Testing a 2-RDM bound against second-order perturbation theory: 10 electrons in 7 orbitals of carbon suboxide with its C2–C3–C4 angle at 180°

Carbon suboxide (C₃O₂, SMILES O=C=C=C=O, with its heavy atoms numbered from the left), with its C2–C3–C4 angle set to 180°. It lies along y. Bond lengths in Å: O1–C2, C4–O5 1.16; C2–C3, C3–C4 1.27. We keep 10 electrons in 7 localized RHF/6-31G orbitals, and freeze the other 24. Filled in the mean field: 1 = sp(O5), 2 = πx(O1–C2), 3 = πx(C4–O5), 4 = πx(C2–C3–C4), 5 = πz(C2–C3–C4). Empty: 6 = πx*(O1–C2–C3), 7 = πx*(C3–C4–O5).

H = Σ h_pq E_pq + ½ Σ (pq|rs)(E_pq E_rs − δ_qr E_ps), where E_pq = a_p†a_q + b_p†b_q, and a and b annihilate up and down electrons. Our bounds are for this finite model, defined by these rounded integrals, with h_pq = h_qp, (pq|rs) = (qp|rs) = (rs|pq) and all others zero. Repulsion integrals under 10 were replaced by their mean field. All energies are in millihartree.
h11 = −4017, h22 = −2724, h33 = −3712, h44 = −3165, h55 = −3174, h66 = −2591, h77 = −3100, h23 = 22, h24 = −50, h26 = 158, h27 = −67, h34 = −79, h36 = 94, h37 = −203, h46 = −128, h47 = 49, h67 = 72
(11|11) = 887, (11|22) = 112, (11|33) = 647, (11|44) = 202, (11|55) = 202, (11|66) = 144, (11|77) = 416, (22|22) = 645, (22|33) = 131, (22|44) = 251, (22|55) = 245, (22|66) = 467, (22|77) = 173, (33|33) = 645, (33|44) = 251, (33|55) = 245, (33|66) = 173, (33|77) = 467, (44|44) = 457, (44|55) = 422, (44|66) = 377, (44|77) = 377, (55|55) = 457, (55|66) = 357, (55|77) = 357, (66|66) = 521, (66|77) = 250, (77|77) = 521
(13|13) = 83, (17|17) = 35, (24|24) = 15, (26|26) = 118, (34|34) = 15, (37|37) = 118, (45|45) = 18, (46|46) = 78, (47|47) = 78, (67|67) = 16
(11|23) = 15, (11|24) = −14, (11|26) = −18, (11|27) = 29, (11|36) = −51, (11|37) = 188, (11|46) = 27, (11|47) = −61, (11|67) = −23, (22|24) = 20, (22|26) = 130, (22|27) = −46, (22|34) = −18, (22|36) = 33, (22|37) = −23, (22|46) = −75, (22|47) = 34, (22|67) = −17, (33|24) = −18, (33|26) = −23, (33|27) = 33, (33|34) = 20, (33|36) = −46, (33|37) = 130, (33|46) = 34, (33|47) = −75, (33|67) = −17, (44|23) = −10, (44|26) = −63, (44|37) = −63, (44|46) = 52, (44|47) = 52, (44|67) = 42, (55|26) = −56, (55|37) = −56, (55|46) = 43, (55|47) = 43, (55|67) = 37, (66|24) = 36, (66|26) = −24, (66|27) = −22, (66|34) = −26, (66|36) = 32, (66|37) = −36, (66|46) = −63, (66|47) = 64, (66|67) = 12, (77|24) = −26, (77|26) = −36, (77|27) = 32, (77|34) = 36, (77|36) = −22, (77|37) = −24, (77|46) = 64, (77|47) = −63, (77|67) = 12
(13|17) = 51, (23|26) = 12, (23|37) = 12, (24|26) = −17, (24|46) = −29, (26|27) = −18, (26|47) = −12, (26|67) = −15, (27|47) = −16, (34|37) = −17, (34|47) = −29, (36|37) = −18, (36|46) = −16, (37|46) = −12, (37|67) = −15, (46|67) = 23, (47|67) = 23

To see why a bound on the energy E of the lowest singlet is loose, we weaken the correlation. Let F = Σ ε_p n_p, where ε is the diagonal of the Fock matrix, and replace H by F + λ(H − F). Does the bound get the energy right to second order in λ, and which conditions make it do so? The variational 2-RDM (two-electron reduced density matrix) lower bound, or bootstrap, is a semidefinite program. Its unknowns are the one- and two-body moments (expectation values), and it minimizes ⟨H⟩ under conditions that the true state meets. The moments that it finds, the minimizer, need not be those of any state. They can be taken real, and averaged over spin rotations and the changes of orbitals' signs that leave H unchanged. We start with the sum rules ⟨N⟩ = 10, ⟨E_pq N⟩ = 10⟨E_pq⟩ and ⟨S²⟩ = 0, and with ⟨O†O⟩ ≥ 0 for every O that removes two electrons (the P condition), adds two (Q) or moves one (G). At each step we try further conditions, shortlist them by their results, and from that list keep the cheapest that gains at least three quarters as much as the best, as λ → 0 when we aim at weak coupling and otherwise at λ = 1. But if we aim at weak coupling and some get the second order right, we keep the cheapest of those.

For orbital 1, say, α1 = a1†a1, β1 = b1†b1, α1′ = 1 − α1, n1 = E11, m1 = 2 − n1, and z1 and d1 project on zero and double occupation. A configuration lists the number of electrons in each orbital. The upper bound comes from a trial state, here the lowest singlet eigenvector, at −19963.031. Its main configurations, with their weights rounded down, are 2222200 95.9%, 2022220 1.0%, 2202202 1.0%, 2220202 0.51%, 2220220 0.50%, 2022211 0.15%. Numbers are computed in floating point unless they are called proved. Proved bounds are rounded outwards. Unproved energies and gains can be off by 1 in their last digit, as we round them so that they add up. Working uses the printed numbers, an expectation value given without working uses the unrounded moments, and a 0 may be a small number rounded.

The ε_p = h_pp + Σ_i [2(pp|ii) − (pi|pi)], summed over filled i, are −887, −616, −617, −504, −507, 249 and 249. The mean-field determinant has ⟨H⟩ = −19923.
Second-order perturbation theory lowers the energy by λ² times the sum over excitations of a squared matrix element divided by the rise in F. That is 118²/1730 ≈ 8.05 for 22→66, 118²/1732 ≈ 8.04 for 33→77, 78²/1506 ≈ 4.04 for 44→66, 78²/1506 ≈ 4.04 for 44→77, 35²/2272 ≈ 0.54 for 11→77, 2·18²/1730 ≈ 0.37 for 22→67, 2·18²/1732 ≈ 0.37 for 33→67, 4·12²/1618 ≈ 0.36 for 24→67 and 1.04 for the rest, which add up to 26.85.

At λ = 1, ½ and ¼, the lowest singlet's energy less the determinant's, divided by λ², is −40.031, −31.461 and −28.882. The gaps that P, Q and G leave, divided by λ², are 3.989, 1.444 and 0.953. Their limit as λ → 0 comes from another semidefinite program, for the first- and second-order changes in the moments, and is 0.786. It isn't zero, so P, Q and G get even the second-order energy wrong.

Step 1. We aim at weak coupling, and look at λ = ¼, with the lowest eigenvector there as the trial state. We show a few of the moments, rounded, in units of 10⁻⁶. We mostly pick ones that differ a lot from the trial state's, or that a test below depends on.
moment | meaning | trial state | minimizer
z4 | πx(C2–C3–C4) empty | 383 | 409
m2m4 | holes in πx(O1–C2) times holes in πx(C2–C3–C4) | 31 | 414
m3m4 | holes in πx(C4–O5) times holes in πx(C2–C3–C4) | 31 | 400
n6n7 | electrons in πx*(O1–C2–C3) times electrons in πx*(C3–C4–O5) | 71 | 901
E63E74 | electrons from πx(C4–O5) to πx*(O1–C2–C3) and from πx(C2–C3–C4) to πx*(C3–C4–O5) | −4089 | −8578
E72E64 | electrons from πx(O1–C2) to πx*(C3–C4–O5) and from πx(C2–C3–C4) to πx*(O1–C2–C3) | −4107 | −8673
E74E46 | electrons from πx(C2–C3–C4) to πx*(C3–C4–O5) and from πx*(O1–C2–C3) to πx(C2–C3–C4) | −39 | −125
Against the trial state, the minimizer changes the terms of H that move no electrons by +0.067. Among the others, it saves most on moving two electrons from πx(O1–C2) and πx(C2–C3–C4) to πx*(O1–C2–C3) and πx*(C3–C4–O5) (−0.024), then two electrons from πx(C4–O5) and πx(C2–C3–C4) to πx*(O1–C2–C3) and πx*(C3–C4–O5) (−0.024), then two electrons from πx(C4–O5) to πx*(O1–C2–C3) and πx*(C3–C4–O5) (−0.011).
With K = n6 + n7 electrons excited, ⟨K(K − 1)⟩/⟨K⟩ would be 1 for double excitations alone. It is 1.00 in the trial state and 1.68 in the minimizer, whose excitations come in larger bunches.

To leading order, a double excitation's probability is the square of its amplitude, the moment that moves two electrons from given filled to given empty spin orbitals. So the sum of those squares, divided by half the number of excited electrons, should be at most 1 to that order. It is 0.999 in the trial state and 1.046 in the minimizer, which gets more amplitude than it pays for in excited electrons.

To find the numbered tests, we scan thousands of simple inequalities at the minimizer, and pick a few that it breaks, favouring short ones with a large estimated gain.

Erdahl's T2 condition is ⟨O†O + OO†⟩ ≥ 0 for any sum O of products of a creator followed by two annihilators. The three-body terms cancel.
(1) This tests the amplitude for moving an electron from πx*(O1–C2–C3) to πx*(C3–C4–O5) with the T2 operators u = b4†a4b6, v = b4†a4b7 and w = a3†a4a7, writing (u,v) for ⟨u†v + vu†⟩.
(u,u) = ⟨α4β4′β6 + α4′β4β6′⟩ = ⟨α4′ − α4′β4′ − α4′β6 + β4′β6⟩ = 424 − 409 − 310 + 314 = 19
(v,v) = ⟨α4β4′β7 + α4′β4β7′⟩ = ⟨α4′ − α4′β4′ − α4′β7 + β4′β7⟩ = 424 − 409 − 313 + 317 = 19
(w,w) = ⟨α3′α4α7 + α3α4′α7′⟩ = ⟨α4′ − α3′α4′ + α3′α7 − α4′α7⟩ = 424 − 98 + 379 − 317 = 388
(u,v) = ⟨−b7†b6α4′ + b7†b6β4′⟩ = −7 + (−28) = −35
(u,w) = ⟨a7†b4†b6a3⟩ = −106
(v,w) = ⟨a7†b4†b7a3⟩ = −12
For O = 5u + 4v + w, (O,O) = 25(19) + 16(19) + 388 + 40(−35) + 10(−106) + 8(−12) = −1389, which is impossible. The trial state gives 1043.

T1 is like T2, but for products of three annihilators. T2′ extends T2 by letting each of its two squares add its own single annihilators, on any of the same orbitals, to O. Braces limit O to some orbitals. Three sets in braces give the orbitals for each of O's three factors. Doublet or quartet limits O to that spin. We can ask that a few orbitals have a positive reduced density matrix, with only the electron numbers and spins that the other orbitals can complete. Its higher moments are new unknowns, shared with any other condition on those orbitals.
A condition's cost is its number of Lagrange multipliers: one for an equation or inequality, and r(r + 1)/2 for each spin block with r rows, which makes 3724 for P, Q and G.
Several candidates are chosen in advance, with each factor on all the filled or all the empty orbitals. They include two blocks of T2′ that we already expect, together, to get the second order right. To search for good orbitals for another condition, we estimate the gains of many choices at the λ that we look at, solve with up to three of the most promising, and list the best at that λ. Other candidates may just take the orbitals of a numbered test. In all we solve with 17 conditions, and list 12.
condition | cost | gap/λ² at 1 | at ½ | at ¼ | as λ → 0
(1) with any coefficients | 6 | 3.989 | 1.363 | 0.859 | 0.734
T1 on {1,2,3,4,5}{6,7}{6,7} | 225 | 3.989 | 1.350 | 0.898 | 0.778
T2 on {1,2,3,4,5}†{6,7}{6,7} | 225 | 3.989 | 1.444 | 0.953 | 0.786
density matrix of {2,4,6,7} | 507 | 0.920 | 0.162 | 0.071 | 0.048
T2′ on {1,2,3,4,5}†{6,7}{6,7} | 610 | 3.928 | 1.130 | 0.449 | 0.000
quartet T1 | 630 | 3.989 | 1.444 | 0.953 | 0.786
T1 on {2,3,4,6,7} | 875 | 0.804 | 0.369 | 0.337 | 0.370
quartet T2 on {2,3,4,6,7} | 1275 | 0.406 | 0.047 | 0.010 | 0.001
T2′ on {2,4,6,7}†{4,7}{2,6,7} | 1588 | 2.042 | 0.574 | 0.416 | 0.401
T2′ on {6,7}†{1,2,3,4,5}{1,2,3,4,5} | 2290 | 3.921 | 1.149 | 0.456 | 0.055
T2′ on {1,2,3,4,5}†{6,7}{6,7} plus T2′ on {6,7}†{1,2,3,4,5}{1,2,3,4,5} | 2900 | 3.884 | 1.113 | 0.442 | 0.000
T2 on {1,2,3,4,5}†{1,2,3,4,5}{6,7} | 6325 | 3.768 | 0.908 | 0.336 | 0.122
The cheapest that gets the second order right, to these digits, is T2′ on {1,2,3,4,5}†{6,7}{6,7}. We keep T2′ on {1,2,3,4,5}†{6,7}{6,7}.

Step 2. We aim at full strength, and look at λ = 1. The unit is now 10⁻⁴.
moment | meaning | trial state | minimizer
d7 | πx*(C3–C4–O5) doubly occupied | 170 | 201
m2m4 | holes in πx(O1–C2) times holes in πx(C2–C3–C4) | 21 | 166
m4n6 | holes in πx(C2–C3–C4) times electrons in πx*(O1–C2–C3) | 252 | 461
n6n7 | electrons in πx*(O1–C2–C3) times electrons in πx*(C3–C4–O5) | 56 | 379
E74 | an electron from πx(C2–C3–C4) to πx*(C3–C4–O5) | −243 | −259
Against the trial state, the minimizer changes the terms of H that move no electrons by +8.83. Among the others, it saves most on moving an electron from πx(C2–C3–C4) to πx*(C3–C4–O5) (−1.83), then an electron from πx(C2–C3–C4) to πx*(O1–C2–C3) (−1.82), then a pair from πx(O1–C2) to πx*(O1–C2–C3) (−1.51).
⟨K(K − 1)⟩/⟨K⟩ is 1.62, against 0.99 in the trial state.

(2) This tests the amplitude for moving a pair from πx(O1–C2) to πx*(O1–C2–C3) with the T1 operators u = a4a6b6, v = a4a7b7 and w = a2b2a4.
(u,u) = ⟨α4α6β6 + α4′α6′β6′⟩ = ⟨α4′ − α4′α6 − α4′β6 + α6β6⟩ = 157 − 117 − 113 + 202 = 129
(v,v) = ⟨α4α7β7 + α4′α7′β7′⟩ = ⟨α4′ − α4′α7 − α4′β7 + α7β7⟩ = 157 − 118 − 114 + 201 = 126
(w,w) = ⟨α2β2α4 + α2′β2′α4′⟩ = ⟨1 − α2′ − β2′ − α4′ + α2′β2′ + α2′α4′ + β2′α4′⟩ = 10000 − 164 − 164 − 157 + 143 + 39 + 44 = 9741
(u,v) = ⟨a7†b7†b6a6⟩ = 63
(u,w) = ⟨a6†b6†b2a2⟩ = −1074
(v,w) = ⟨a7†b7†b2a2⟩ = 29
For O = 9u − 4v + w, (O,O) = 81(129) + 16(126) + 9741 − 72(63) + 18(−1074) − 8(29) = −1894, which is impossible. The trial state gives 3286.

(3) This tests the amplitude for moving an electron from πx(C2–C3–C4) to πx*(C3–C4–O5) with the T2 operators u = b7†a6a7, v = b6†a6a7 and w = b7†a4a6.
(u,u) = ⟨α6α7β7′ + α6′α7′β7⟩ = ⟨β7 + α6α7 − α6β7 − α7β7⟩ = 242 + 81 − 108 − 201 = 14
(v,v) = ⟨α6β6′α7 + α6′β6α7′⟩ = ⟨β6 − α6β6 + α6α7 − β6α7⟩ = 241 − 202 + 81 − 108 = 12
(w,w) = ⟨α4α6β7′ + α4′α6′β7⟩ = ⟨α6 − α4′α6 + α4′β7 − α6β7⟩ = 241 − 117 + 114 − 108 = 130
(u,v) = ⟨b7†b6 − b7†b6α6 − b7†b6α7⟩ = −91 − (−38) − (−37) = −16
(u,w) = ⟨−a7†a4α6 + a7†a4β7⟩ = −(−23) + 28 = 51
(v,w) = ⟨a7†b7†b6a4⟩ = −6
For O = 3u + 2v − w, (O,O) = 9(14) + 4(12) + 130 + 12(−16) − 6(51) − 4(−6) = −170, which is impossible. The trial state gives 160.

We solve with 9 conditions, and list 7.
condition | cost | gap/λ² at 1 | at ½ | at ¼ | as λ → 0
density matrix of {4,6,7} | 91 | 2.261 | 0.475 | 0.175 | 0.000
T1 on {1,2,3,4,5}{6,7}{6,7} | 225 | 3.928 | 1.102 | 0.435 | 0.000
density matrix of {2,4,6,7} | 507 | 0.913 | 0.140 | 0.036 | 0.000
T2 on {6,7}†{1,2,3,4,5}{6,7} | 1030 | 3.886 | 1.031 | 0.396 | 0.000
doublet T2 on {2,4,6,7}†{4,6,7}{2,4,6,7} | 1830 | 2.333 | 0.459 | 0.168 | 0.000
T2 on {2,3,4,6,7}†{6,7}{3,4,7} | 1865 | 2.025 | 0.399 | 0.149 | 0.000
T1 on {1,2,3,4,6,7} | 2695 | 0.624 | 0.177 | 0.080 | 0.000
We keep the density matrix of {2,4,6,7}.

Step 3. We aim at full strength, and look at λ = 1.
moment | meaning | trial state | minimizer
n6 | electrons in πx*(O1–C2–C3) | 397 | 423
m3m4 | holes in πx(C4–O5) times holes in πx(C2–C3–C4) | 21 | 49
n6n7 | electrons in πx*(O1–C2–C3) times electrons in πx*(C3–C4–O5) | 56 | 107
E62² | a pair from πx(O1–C2) to πx*(O1–C2–C3) | −2020 | −2052
E73² | a pair from πx(C4–O5) to πx*(C3–C4–O5) | −1996 | −2037
Against the trial state, the minimizer changes the terms of H that move no electrons by +2.58. Among the others, it saves most on moving a pair from πx(C4–O5) to πx*(C3–C4–O5) (−0.49), then a pair from πx(O1–C2) to πx*(O1–C2–C3) (−0.37), then two electrons from πx(C4–O5) and πx(C2–C3–C4) to πx*(O1–C2–C3) and πx*(C3–C4–O5) (−0.29).

We solve with 6 conditions, and list 5.
condition | cost | gap/λ² at 1 | at ½ | at ¼ | as λ → 0
T1 on {2,3,4,6,7} | 875 | 0.404 | 0.087 | 0.026 | 0.000
T2 on {6,7}†{1,2,3,4,5}{6,7} | 1030 | 0.913 | 0.140 | 0.036 | 0.000
T2′ on {6,7}†{1,2,3,4,5}{1,2,3,4,5} | 2290 | 0.913 | 0.139 | 0.036 | 0.000
T2 on {3,4,6,7}†{3,6,7}{2,3,4,6,7} | 4236 | 0.455 | 0.046 | 0.010 | 0.000
T2 on {1,2,3,4,5}†{1,2,3,4,5}{6,7} | 6325 | 0.891 | 0.128 | 0.029 | 0.000
We keep T1 on {2,3,4,6,7}.

Step 4. We aim at full strength, and look at λ = 1. The unit is now 10⁻⁵.
moment | meaning | trial state | minimizer
m1m5 | holes in sp(O5) times holes in πz(C2–C3–C4) | 0 | 55
m1n6 | holes in sp(O5) times electrons in πx*(O1–C2–C3) | 2 | 69
n6n7 | electrons in πx*(O1–C2–C3) times electrons in πx*(C3–C4–O5) | 563 | 740
E52² | a pair from πx(O1–C2) to πz(C2–C3–C4) | −34 | −239
E71² | a pair from sp(O5) to πx*(C3–C4–O5) | −2672 | −3346
Against the trial state, the minimizer changes the terms of H that move no electrons by +0.93. Among the others, it saves most on moving a pair from sp(O5) to πx*(C3–C4–O5) (−0.24), then a pair from πx(C4–O5) to πx*(C3–C4–O5) (−0.13), then a pair from πx(O1–C2) to πx*(O1–C2–C3) (−0.13).

(4) This tests the amplitude for moving a pair from πx(O1–C2) to πz(C2–C3–C4) with the T2 operators u = b5†a1b2, v = b1†b2a5 and w = a2†a1a5.
(u,u) = ⟨α1β2β5′ + α1′β2′β5⟩ = ⟨β5′ + α1′β2′ − α1′β5′ − β2′β5′⟩ = 16 + 1 − 14 − 0 = 3
(v,v) = ⟨β1′β2α5 + β1β2′α5′⟩ = ⟨β1′ − β1′β2′ − β1′α5′ + β2′α5′⟩ = 29 − 1 − 14 + 0 = 14
(w,w) = ⟨α1α2′α5 + α1′α2α5′⟩ = ⟨α2′ − α1′α2′ + α1′α5′ − α2′α5′⟩ = 1390 − 1 + 14 − 0 = 1403
(u,v) = ⟨a5†b5†b1a1⟩ = −5
(u,w) = ⟨a5†b5†b2a2⟩ = −120
(v,w) = ⟨a2†b2†b1a1⟩ = −7
For O = 14u + 4v + w, (O,O) = 196(3) + 16(14) + 1403 + 112(−5) + 28(−120) + 8(−7) = −1761, which is impossible. The trial state gives 1176.

condition | cost | gap/λ² at 1 | at ½ | at ¼ | as λ → 0
density matrix of {1,2,5} | 91 | 0.396 | 0.086 | 0.026 | 0.000
T1 on {1,2,3,4,5}{6,7}{6,7} | 225 | 0.404 | 0.087 | 0.026 | 0.000
T2 on {6,7}†{1,2,3,4,5}{6,7} | 1030 | 0.404 | 0.087 | 0.026 | 0.000
T1 on {1,2,3,4,5}{1,2,3,4,5}{6,7} | 1485 | 0.404 | 0.087 | 0.026 | 0.000
quartet T2 on {2,3,4,7}†{1,3,4,6,7}{2,3,4,6,7} | 1830 | 0.224 | 0.028 | 0.006 | 0.000
doublet T2 on {2,3,4,6,7}†{2,3,4,7}{2,3,4,6,7} | 7260 | 0.127 | 0.013 | 0.003 | 0.000
We keep doublet T2 on {2,3,4,6,7}†{2,3,4,7}{2,3,4,6,7}.

At λ = 1 the gap is now 0.127, and the error in the second-order energy has gone from 0.786 to 0.000. Leaving out each addition in turn would lose 0.000, 0.062, 0.064 and 0.277 at λ = 1. For comparison, P, Q and G would leave 0.601 with all of T1 at a cost of 6958, or 0.017 with all of T2′ at a cost of 74781.

For the conditions that we kept, the Lagrange multipliers write H as a constant plus terms with nonnegative expectation values (a sum-of-squares certificate, too long to print). Rounding them and the trial state, checking in exact arithmetic and rounding the result outwards proves −19963.159 ≤ E ≤ −19963.031.
Evaluating the certificate in the trial state shows where the remaining gap is, rounded so as to add up: 0.028 in P, 0.018 in Q, 0.018 in G, 0.011 in the density matrix of {2,4,6,7}, 0.006 in T1 on {2,3,4,6,7} and 0.046 in doublet T2 on {2,3,4,6,7}†{2,3,4,7}{2,3,4,6,7}. The other condition has under 0.001.